Electrons at fillings 1/7, 3/10 and 4/9 of the n = 2 Landau level, with softened Coulomb repulsion

Spin-polarized electrons on the infinite plane are confined to the n = 2 Landau level, with ν particles per flux quantum. Lengths are in magnetic lengths ℓ, and energies in e²/ℓ. The Coulomb law is softened over a length 3. The pair potential is v(r) = 1/√(r² + 9), with transform v̂(k) = 2π exp(−3k)/k. The level's form factor is F = 1 − x + (1/8)x², with x = k². We bound ε, the least interaction energy per particle less the uniform mean field, in this projected model.

Bounds are rounded outwards: lower ones and their terms down, and upper ones (the trial states' energies) up. Gaps and percentages come from the printed numbers.

The guiding centres Rⱼ have a structure factor s = ⟨|Σⱼ exp(ik·Rⱼ)|²⟩/N ≥ 0, averaged over angles and without the mean density's peak. Write x = k² and [f] = ∫s f exp(−x/2) dx. A particle has on average aₘ = 2ν − 2(−1)ᵐ + [Lₘ] ≥ 0 partners of relative angular momentum m, with Laguerre's Lₘ(x). The statistics make aₘ = 0 for even m. With U = (1 − x + (1/8)x²)² v̂/(4π), ε = ε₀ + [U]/2, where ε₀ = −½∫U exp(−x/2) dx = −0.121876, rounded down. Since s ≥ 0, any W ≤ U has [W] ≤ [U]. A certificate is a W whose moment the constraints bound from below. Interval arithmetic proves each inequality for all x > 0.

Those are the pair constraints. For three-fermion operators O, ⟨O†O + OO†⟩ ≥ 0 gives matrix conditions on the same unknowns. T2 is for a pair with odd m and a hole with angular momentum j about it, up to some m + j. Its diagonal is aₘ/4 + [ψ] ≥ 1, where ψ = 2(i!/(i + l)!) xˡ Lᵢ⁽ˡ⁾(x)² exp(−x/2), i = min(m, j) and l = |m − j|. T1 is for three particles, up to some total angular momentum, and starts with 3a₁ + a₃ ≥ 16 − 16/(3ν).

ν = 1/7.
W = 0.001578L₀ + 0.001075L₁ + 0.000823L₂ + 0.000695L₃ + 0.000506L₄ + 0.000333L₅ + 0.000166L₆ + 0.000065L₇ = 0.005241 − 0.009946x + 0.013129x²/2 − 0.011644x³/6 + 0.006936x⁴/24 − 0.002694x⁵/120 + 0.000621x⁶/720 − 0.000065x⁷/5040 ≤ U

x | 0.5 | 1.1 | 2 | 4.2 | 7 | 9.8 | 15
U | 0.02392 | 0.00005 | 0.00127 | 0.00052 | 1×10⁻⁶ | 0.00014 | 0.00023
W | 0.00168 | 0.00005 | 0.00004 | 0.00051 | −0.00095 | 0.00011 | −0.01316

So [W] = 0.00181 − 0.010482ν + 0.001075a₁ + 0.000695a₃ + 0.000333a₅ + 0.000065a₇, and ε ≥ −0.121876 + 0.000156 = −0.121720.

ν = 3/10. No short certificate was found that gains much.

ν = 4/9. No short certificate was found that gains much.

Upper bounds come from Hartree–Fock states. Uniform occupation gives νε₀, and each density wave adds its direct energy less its exchange.

State | ν = 1/7 | ν = 3/10 | ν = 4/9
uniform occupation | −0.01741 | −0.03656 | −0.05416
stripes | −0.10595 (period 7.6) | −0.11356 (period 6.7) | −0.11616 (period 6.5)
triangular Wigner crystal | −0.11764 | −0.11748 | −0.11769
triangular crystal of 2-particle bubbles | −0.10974 | −0.11801 | −0.11791
triangular crystal of 3-particle bubbles | −0.09074 | −0.11624 | −0.11822
triangular crystal of 4-particle bubbles | – | −0.11099 | −0.11756

Optimized lower bounds follow, first from the pair constraints up to a given m, and last with one group of them left out.

Constraints | ν = 1/7 | ν = 3/10 | ν = 4/9 | Time
s ≥ 0 alone | −0.12188 | −0.12188 | −0.12188 | –
m ≤ 1 | −0.12188 | −0.12188 | −0.12188 | 0.1 s
m ≤ 3 | −0.12188 | −0.12188 | −0.12188 | 0.1 s
m ≤ 5 | −0.12184 | −0.12187 | −0.12188 | 0.1 s
m ≤ 7 | −0.12172 | −0.12186 | −0.12188 | 0.2 s
m ≤ 11 | −0.12156 | −0.12186 | −0.12188 | 0.2 s
m ≤ 15 | −0.12156 | −0.12186 | −0.12188 | 0.3 s
m ≤ 19 | −0.12155 | −0.12186 | −0.12188 | 0.3 s
pairs and T1 to 15 | −0.12155 | −0.12186 | −0.12186 | 0.4 s
pairs and T2 to 4 | −0.12155 | −0.12186 | −0.12187 | 0.3 s
pairs and T2 to 10 | −0.12155 | −0.12181 | −0.12182 | 0.7 s
pairs and T1 to 15 and T2 to 16 | −0.12151 | −0.12178 | −0.12180 | 2.5 s
m ≤ 19 without the statistics' zeros | −0.12155 | −0.12186 | −0.12188 | –
m ≤ 19 without aₘ ≥ 0 | −0.12188 | −0.12188 | −0.12188 | –

With gaps relative to the best trial state's gain over uniform occupation:
At ν = 1/7, −0.12151 ≤ ε ≤ −0.11764 (3.9%); T1 and T2 close 1.0% of the gap that pairs leave.
At ν = 3/10, −0.12178 ≤ ε ≤ −0.11801 (4.6%); T1 and T2 close 2.1% of the gap that pairs leave.
At ν = 4/9, −0.12180 ≤ ε ≤ −0.11822 (5.6%); T1 and T2 close 2.2% of the gap that pairs leave.